CO₂²¹⁺ as an isosceles triangle with an apex of 90°: a two-sided bound from Temple's inequality, with the next level bounded by Sturmians

An electron moves around these fixed nuclei, with positions (x, y, z) in bohr:
  1: charge 6 at (−0.14, 0, 0)
  2: charge 8 at (0.03, 0.17, 0)
  3: charge 8 at (0.03, −0.17, 0)
E is the ground-state energy. In atomic units, without the constant repulsion between the nuclei, H = −∇²/2 + V, where V is the sum over the nuclei of −(charge)/(distance from the nucleus). Write Δ for ∇².
A variational calculation with many Gaussians gives E ≈ −91.95 (computed). It guides the search, but the proof does not rely on it. The task is to bound E from both sides, without a basis set. Proved bounds are rounded outwards at each step, and the window comes from the printed bounds.

Let E₁ be the next level among states that are even in y and z, as the lowest one is. On these states (H − E)(H − E₁) ≥ 0, as no level lies between. For a trial state with mean ⟨H⟩ < E₁ and variance σ² = ⟨H²⟩ − ⟨H⟩², that gives
  ⟨H⟩ − σ²/(E₁ − ⟨H⟩) ≤ E ≤ ⟨H⟩ (Temple's inequality).
E₁ may be replaced by a proved lower bound that is still above ⟨H⟩, but not by a variational estimate, which is too high. So first bound E₁ from below.

Let T = (k² − ∇²)/2. By the Birman–Schwinger principle, H has as many levels below −k²/2 as −kT⁻¹V has eigenvalues above k. For one nucleus of charge Z, that operator's eigenvalues are Z/n, and its eigenfunctions are the Sturmians of shell n, which are hydrogen-like orbitals that all have the exponent k. Keep the shells n ≤ N on each nucleus, and raise its other eigenvalues to Z/(N + 1). In the inner product ⟨f|T|g⟩, that gives
  −kT⁻¹V ≤ C + F,
where the number C is the sum of Z/(N + 1) over the nuclei, and F is the sum of Z(1/n − 1/(N + 1)) times the projection on each shell that is kept. F has finite rank, so its eigenvalues are those of a small matrix of the Sturmians' overlaps. These are polynomials times exponentials, such as (1 + kR) exp(−kR) for two 1s Sturmians a distance R apart. If C plus F's second largest eigenvalue on these states is at most k, then E₁ ≥ −k²/2. Each step tries one more shell on each group of nuclei, up to N = 3, and keeps the best if it gains enough. Here are the smallest such k, rounded up, as shells are added, where N is listed for the groups of nuclei {1} and {2, 3}:
  N | size of the matrix | C | k | F's two largest eigenvalues | −k²/2, rounded down
  1, 1 | 2 | 11.000 | 13.7 | 4.596, 2.618 | −94
  2, 1 | 4 | 10.000 | 13.4 | 5.235, 3.341 | −90
  1, 2 | 5 | 8.333 | 11.6 | 6.738, 3.250 | −68 (kept)
  2, 2 | 7 | 7.333 | 11.2 | 7.666, 3.814 | −63
  1, 3 | 11 | 7.000 | 11.1 | 8.090, 4.030 | −62 (kept)
  2, 3 | 13 | 6.000 | 10.6 | 9.156, 4.578 | −57 (kept)
One more step, not shown, raises the bound by less than 5% of its distance from the computed E, so it is not kept. At k = 10.6, the condition was verified in interval arithmetic, which proves E₁ ≥ −57.

Terms that are alike share a coefficient, and are written as sums:
  Σ is over all the nuclei
  Σ_A is over nucleus 1
  Σ_B is over nuclei 2 and 3
  Σ_K is over the pairs (1, 2) and (1, 3), 0.24 apart
  Σ_L is over the pair (2, 3), 0.34 apart
  Σ_T is over the triple (1, 2, 3)
Inside a sum, a, b and d are the electron's distances from the first, second and third nucleus. So |∇a| = 1 and Δa = 2/a, and c = ∇a·∇b is the cosine of the angle between the directions to the two nuclei. Also r² = x² + y² + z².

Now take ψ = P, with P a combination of Slater-like functions, so that Hψ = VP − ΔP/2. The variance is the mean square of Hψ/ψ − ⟨H⟩, the deviation of the local energy. The tables of regions show where that is large, but do not steer the search. Each round scans a fixed list of functions, with exponents and constants sized from the variational calculation, skipping any that are nearly combinations of those in use. Of the candidates that do not raise ⟨H⟩ too far, it keeps the one that gives the least σ². The others shown are sampled afterwards, favouring a low σ² or ⟨H⟩ but leaving out near-ties with the one kept. These rounds are only computed, and the last state is then treated rigorously.

Using the computed E, draw an exponent at random near 0.9√(−2E), and round it. Start with equal orbitals on all the nuclei, P = Σ(exp(−13a)).
Then ⟨H⟩ ≈ −85.1 and σ² ≈ 3300. Temple's correction is about 3300/28 ≈ 120.

Round 1. The variance comes from these regions:
  region | probability | share of σ² | mean deviation there
  within 0.1 of nucleus 1 | 16% | 44% | 35
  within 0.1 of nucleus 2 or 3 | 27% | 44% | 26
  in between | 56% | 12% | −23
  over 0.3 from every nucleus | 1% | under 0.5% | −16
Some of the candidates have these Laplacians:
  f = Σ_K(a exp(−13b)), Δf = Σ_K((2/a − 26a/b + 169a − 26c) exp(−13b)).
  f = Σ_K((a + b) exp(−6.5a − 6.5b)), Δf = Σ_K((2/a − 13(a + b)/a + 2/b − 13(a + b)/b − 26(1 + c) + 84.5(1 + c)(a + b)) exp(−6.5a − 6.5b)).
  f = y² exp(−13√(0.02 + r²))/(0.02 + r²), Δf = (2/(0.02 + r²) − 91y²/((0.02 + r²)√(0.02 + r²)) − 14y²/(0.02 + r²)² + 169r²y²/(0.02 + r²)² + 65r²y²/((0.02 + r²)²√(0.02 + r²)) + 8r²y²/(0.02 + r²)³) exp(−13√(0.02 + r²)).
  f = Σ_A(exp(−20a)), Δf = Σ_A((400 − 40/a) exp(−20a)).
With the coefficients that minimize σ² for each of the 89 candidates, the results include:
  function | its coefficient | ⟨H⟩ | σ²
  Σ_K(a exp(−13b)) | 2.8 | −82.84 | 3100
  Σ_K((a + b) exp(−6.5a − 6.5b)) | 11 | −90.34 | 141
  y² exp(−13√(0.02 + r²))/(0.02 + r²) | 8.4 | −84.51 | 1930
  Σ_T((a + b + d) exp(−4.4a − 4.4b − 4.4d)) | 18 | −91.15 | 87.5
  Σ_T(exp(−4.4a − 4.4b − 4.4d)) | 15 | −90.81 | 129
  Σ_A(exp(−20a)) | −0.49 | −86.48 | 2040
Keep Σ_T((a + b + d) exp(−4.4a − 4.4b − 4.4d)). Rounded, P = Σ(exp(−13a)) + 20 Σ_T((a + b + d) exp(−4.4a − 4.4b − 4.4d)).
Then ⟨H⟩ ≈ −91.1 and σ² ≈ 89. Temple's correction is about 89/34 ≈ 2.6.

Round 2. The variance comes from these regions:
  region | probability | share of σ² | mean deviation there
  within 0.1 of nucleus 1 | 11% | 17% | −1
  within 0.1 of nucleus 2 or 3 | 15% | 38% | −13
  in between | 70% | 40% | 2
  over 0.3 from every nucleus | 4% | 5% | 11
Some of the candidates have these Laplacians:
  f = Σ_K(exp(−2.6a − 10.4b)), Δf = Σ_K((−5.2/a − 20.8/b + 6.76(17 + 8c)) exp(−2.6a − 10.4b)).
  f = Σ_K(b exp(−13a)), Δf = Σ_K((2/b − 26b/a + 169b − 26c) exp(−13a)).
  f = Σ_L(ab exp(−6.5a − 6.5b)), Δf = Σ_L((2a/b + 2b/a − 13a(2 + c) − 13b(2 + c) + 2c + 84.5ab(1 + c)) exp(−6.5a − 6.5b)).
  f = Σ_K((a − b)² exp(−6.5a − 6.5b)), Δf = Σ_K((4(a − b)/a − 13(a − b)²/a − 4(a − b)/b − 13(a − b)²/b + 4(1 − c) + 84.5(1 + c)(a − b)²) exp(−6.5a − 6.5b)).
  f = Σ_L(exp(−2.6a − 10.4b) + exp(−10.4a − 2.6b)), Δf = Σ_L((−5.2/a − 20.8/b + 6.76(17 + 8c)) exp(−2.6a − 10.4b) + (−20.8/a − 5.2/b + 6.76(17 + 8c)) exp(−10.4a − 2.6b)).
  f = Σ_K(exp(−13b)/(0.2 + a)), Δf = Σ_K((−26/(b(0.2 + a)) + 169/(0.2 + a) − 2/(a(0.2 + a)²) + 26c/(0.2 + a)² + 2/(0.2 + a)³) exp(−13b)).
With the coefficients that minimize σ² for each of the 88 candidates, the results include:
  function | its coefficient | ⟨H⟩ | σ²
  Σ_K(exp(−2.6a − 10.4b)) | 2.1 | −91.60 | 36.4
  Σ_K(b exp(−13a)) | −0.90 | −91.47 | 51.9
  Σ_L(ab exp(−6.5a − 6.5b)) | −110 | −91.47 | 41.8
  Σ_K((a − b)² exp(−6.5a − 6.5b)) | −19 | −91.63 | 42.5
  Σ_L(exp(−2.6a − 10.4b) + exp(−10.4a − 2.6b)) | 2.1 | −91.51 | 46.3
  y² exp(−13√(0.02 + r²))/(0.02 + r²) | 1.8 | −91.29 | 80.2
  Σ_K(exp(−13b)/(0.2 + a)) | 0.35 | −91.47 | 50.2
Keep Σ_K(exp(−2.6a − 10.4b)). Rounded, P = Σ(exp(−13a)) + 23 Σ_T((a + b + d) exp(−4.4a − 4.4b − 4.4d)) + 2 Σ_K(exp(−2.6a − 10.4b)).
Then ⟨H⟩ ≈ −91.6 and σ² ≈ 36. Temple's correction is about 36/35 ≈ 1.0.

Round 3. The variance comes from these regions:
  region | probability | share of σ² | mean deviation there
  within 0.1 of nucleus 1 | 9% | 26% | −8
  within 0.1 of nucleus 2 or 3 | 19% | 15% | −2
  in between | 69% | 52% | 1
  over 0.3 from every nucleus | 3% | 7% | 9
Some of the candidates have these Laplacians:
  f = Σ_K((b² − a²) exp(−20b)), Δf = Σ_K((40a²/b − 120b − 400a² + 80ac + 400b²) exp(−20b)).
  f = Σ_K(exp(−10.4a − 2.6b)), Δf = Σ_K((−20.8/a − 5.2/b + 6.76(17 + 8c)) exp(−10.4a − 2.6b)).
  f = Σ_B(a² exp(−13a)), Δf = Σ_B((6 − 78a + 169a²) exp(−13a)).
With the coefficients that minimize σ² for each of the 87 candidates, the results include:
  function | its coefficient | ⟨H⟩ | σ²
  Σ_K((b² − a²) exp(−20b)) | 3.1 | −91.674 | 30.2
  Σ_K(exp(−10.4a − 2.6b)) | 9.6 | −91.814 | 14.7
  Σ_B(a² exp(−13a)) | −19 | −91.714 | 28.6
  Σ_T(exp(−4.4a − 4.4b − 4.4d)) | 7.4 | −91.888 | 7.96
Keep Σ_T(exp(−4.4a − 4.4b − 4.4d)). Rounded, P = Σ(exp(−13a)) + 15 Σ_T((a + b + d) exp(−4.4a − 4.4b − 4.4d)) + 2 Σ_K(exp(−2.6a − 10.4b)) + 7 Σ_T(exp(−4.4a − 4.4b − 4.4d)).
Then ⟨H⟩ ≈ −91.89 and σ² ≈ 8.2. Temple's correction is about 8.2/35 ≈ 0.23.

Round 4. The variance comes from these regions:
  region | probability | share of σ² | mean deviation there
  within 0.1 of nucleus 1 | 11% | 12% | −2.2
  within 0.1 of nucleus 2 or 3 | 19% | 48% | −1.6
  in between | 68% | 33% | 0.6
  over 0.3 from every nucleus | 2% | 7% | 4.4
Some of the candidates have these Laplacians:
  f = Σ_B(exp(−20a)), Δf = Σ_B((400 − 40/a) exp(−20a)).
  f = Σ_B(a exp(−20a)), Δf = Σ_B((2/a − 80 + 400a) exp(−20a)).
  f = r² exp(−13√(0.02 + r²)), Δf = (6 + 169r⁴/(0.02 + r²) + 13r⁴/((0.02 + r²)√(0.02 + r²)) − 91r²/√(0.02 + r²)) exp(−13√(0.02 + r²)).
  f = Σ_A(exp(−13a)/(0.5 + a)), Δf = Σ_A((−26/(a(0.5 + a)) + 169/(0.5 + a) − 2/(a(0.5 + a)²) + 26/(0.5 + a)² + 2/(0.5 + a)³) exp(−13a)).
  f = Σ_A(a³ exp(−13a)), Δf = Σ_A((12a − 104a² + 169a³) exp(−13a)).
With the coefficients that minimize σ² for each of the 86 candidates, the results include:
  function | its coefficient | ⟨H⟩ | σ²
  Σ_B(exp(−20a)) | −0.20 | −91.919 | 4.75
  Σ_B(a exp(−20a)) | 2.1 | −91.922 | 3.96
  r² exp(−13√(0.02 + r²)) | −15 | −91.894 | 7.67
  Σ_A(exp(−13a)/(0.5 + a)) | 0.060 | −91.890 | 7.81
  Σ_A(a³ exp(−13a)) | −35 | −91.897 | 6.92
Keep Σ_B(a exp(−20a)). Rounded, P = Σ(exp(−13a)) + 13 Σ_T((a + b + d) exp(−4.4a − 4.4b − 4.4d)) + 2 Σ_K(exp(−2.6a − 10.4b)) + 7 Σ_T(exp(−4.4a − 4.4b − 4.4d)) + 2 Σ_B(a exp(−20a)).
Then ⟨H⟩ ≈ −91.92 and σ² ≈ 4.0. Temple's correction is about 4.0/35 ≈ 0.11.

Round 5. The variance comes from these regions:
  region | probability | share of σ² | mean deviation there
  within 0.1 of nucleus 1 | 11% | 34% | −1.9
  within 0.1 of nucleus 2 or 3 | 20% | 24% | 0.2
  in between | 67% | 35% | 0.1
  over 0.3 from every nucleus | 2% | 7% | 3.3
Some of the candidates have these Laplacians:
  f = Σ_A(a exp(−20a)), Δf = Σ_A((2/a − 80 + 400a) exp(−20a)).
  f = Σ_L((a + b) exp(−6.5a − 6.5b)), Δf = Σ_L((2/a − 13(a + b)/a + 2/b − 13(a + b)/b − 26(1 + c) + 84.5(1 + c)(a + b)) exp(−6.5a − 6.5b)).
  f = Σ_B(exp(−40a)), Δf = Σ_B((1600 − 80/a) exp(−40a)).
  f = Σ_K(exp(−20a − 20b)), Δf = Σ_K((−40/a − 40/b + 800 + 800c) exp(−20a − 20b)).
  f = z² exp(−13√(0.1 + r²))/(0.1 + r²), Δf = (2/(0.1 + r²) − 91z²/((0.1 + r²)√(0.1 + r²)) − 14z²/(0.1 + r²)² + 169r²z²/(0.1 + r²)² + 65r²z²/((0.1 + r²)²√(0.1 + r²)) + 8r²z²/(0.1 + r²)³) exp(−13√(0.1 + r²)).
With the coefficients that minimize σ² for each of the 85 candidates, the results include:
  function | its coefficient | ⟨H⟩ | σ²
  Σ_A(a exp(−20a)) | 1.9 | −91.928 | 2.09
  Σ_L((a + b) exp(−6.5a − 6.5b)) | no gain (meaning under about 1%)
  Σ_A(exp(−20a)) | −0.18 | −91.928 | 2.18
  Σ_B(exp(−40a)) | 0.17 | −91.928 | 3.16
  Σ_K(exp(−20a − 20b)) | −3.5 | −91.927 | 3.08
  z² exp(−13√(0.1 + r²))/(0.1 + r²) | −20 | −91.933 | 2.68
Keep Σ_A(a exp(−20a)). Rounded, P = Σ(exp(−13a)) + 12 Σ_T((a + b + d) exp(−4.4a − 4.4b − 4.4d)) + 1.7 Σ_K(exp(−2.6a − 10.4b)) + 6.2 Σ_T(exp(−4.4a − 4.4b − 4.4d)) + 2.2 Σ_B(a exp(−20a)) + 2 Σ_A(a exp(−20a)).
Then ⟨H⟩ ≈ −91.928 and σ² ≈ 2.1. Temple's correction is about 2.1/35 ≈ 0.060.

Round 6. The variance comes from these regions:
  region | probability | share of σ² | mean deviation there
  within 0.1 of nucleus 1 | 11% | 4% | within ±0.05
  within 0.1 of nucleus 2 or 3 | 20% | 33% | 0.2
  in between | 67% | 50% | −0.1
  over 0.3 from every nucleus | 2% | 13% | 3.1
Some of the candidates have these Laplacians:
  f = x exp(−13√(0.1 + r²))/(0.1 + r²), Δf = (−65x/((0.1 + r²)√(0.1 + r²)) − 10x/(0.1 + r²)² + 169r²x/(0.1 + r²)² + 65r²x/((0.1 + r²)²√(0.1 + r²)) + 8r²x/(0.1 + r²)³) exp(−13√(0.1 + r²)).
  f = y² exp(−20√(0.02 + r²)), Δf = (2 + 400r²y²/(0.02 + r²) + 20r²y²/((0.02 + r²)√(0.02 + r²)) − 140y²/√(0.02 + r²)) exp(−20√(0.02 + r²)).
  f = Σ_B(a² exp(−20a)), Δf = Σ_B((6 − 120a + 400a²) exp(−20a)).
  f = Σ_K(exp(−13a)/(0.2 + b)), Δf = Σ_K((−26/(a(0.2 + b)) + 169/(0.2 + b) − 2/(b(0.2 + b)²) + 26c/(0.2 + b)² + 2/(0.2 + b)³) exp(−13a)).
With the coefficients that minimize σ² for each of the 84 candidates, the results include:
  function | its coefficient | ⟨H⟩ | σ²
  z² exp(−13√(0.1 + r²))/(0.1 + r²) | −15 | −91.934 | 1.30
  x exp(−13√(0.1 + r²))/(0.1 + r²) | 0.81 | −91.930 | 2.04
  y² exp(−20√(0.02 + r²)) | 64 | −91.928 | 1.86
  Σ_B(a² exp(−20a)) | 18 | −91.939 | 1.10
  Σ_K((b² − a²) exp(−20b)) | −0.64 | −91.929 | 1.99
  Σ_K(exp(−13a)/(0.2 + b)) | −0.017 | −91.929 | 2.05
Keep Σ_B(a² exp(−20a)). Rounded, P = Σ(exp(−13a)) + 10.5 Σ_T((a + b + d) exp(−4.4a − 4.4b − 4.4d)) + 1.7 Σ_K(exp(−2.6a − 10.4b)) + 6 Σ_T(exp(−4.4a − 4.4b − 4.4d)) + 2.1 Σ_B(a exp(−20a)) + 2.2 Σ_A(a exp(−20a)) + 20 Σ_B(a² exp(−20a)).
Then ⟨H⟩ ≈ −91.940 and σ² ≈ 1.1. Temple's correction is about 1.1/35 ≈ 0.031.
One more round still finds a gain, but only six rounds were planned, so stop here.

For the last state kept, integration with interval arithmetic on boxes, with separate bounds at the nuclei and far away, gives −91.9408 ≤ ⟨H⟩ ≤ −91.9386 and σ² ≤ 1.13. Temple's correction is at most 1.13/34.9 ≤ 0.0324, which proves −91.9732 ≤ E ≤ −91.9386, a window of 0.035.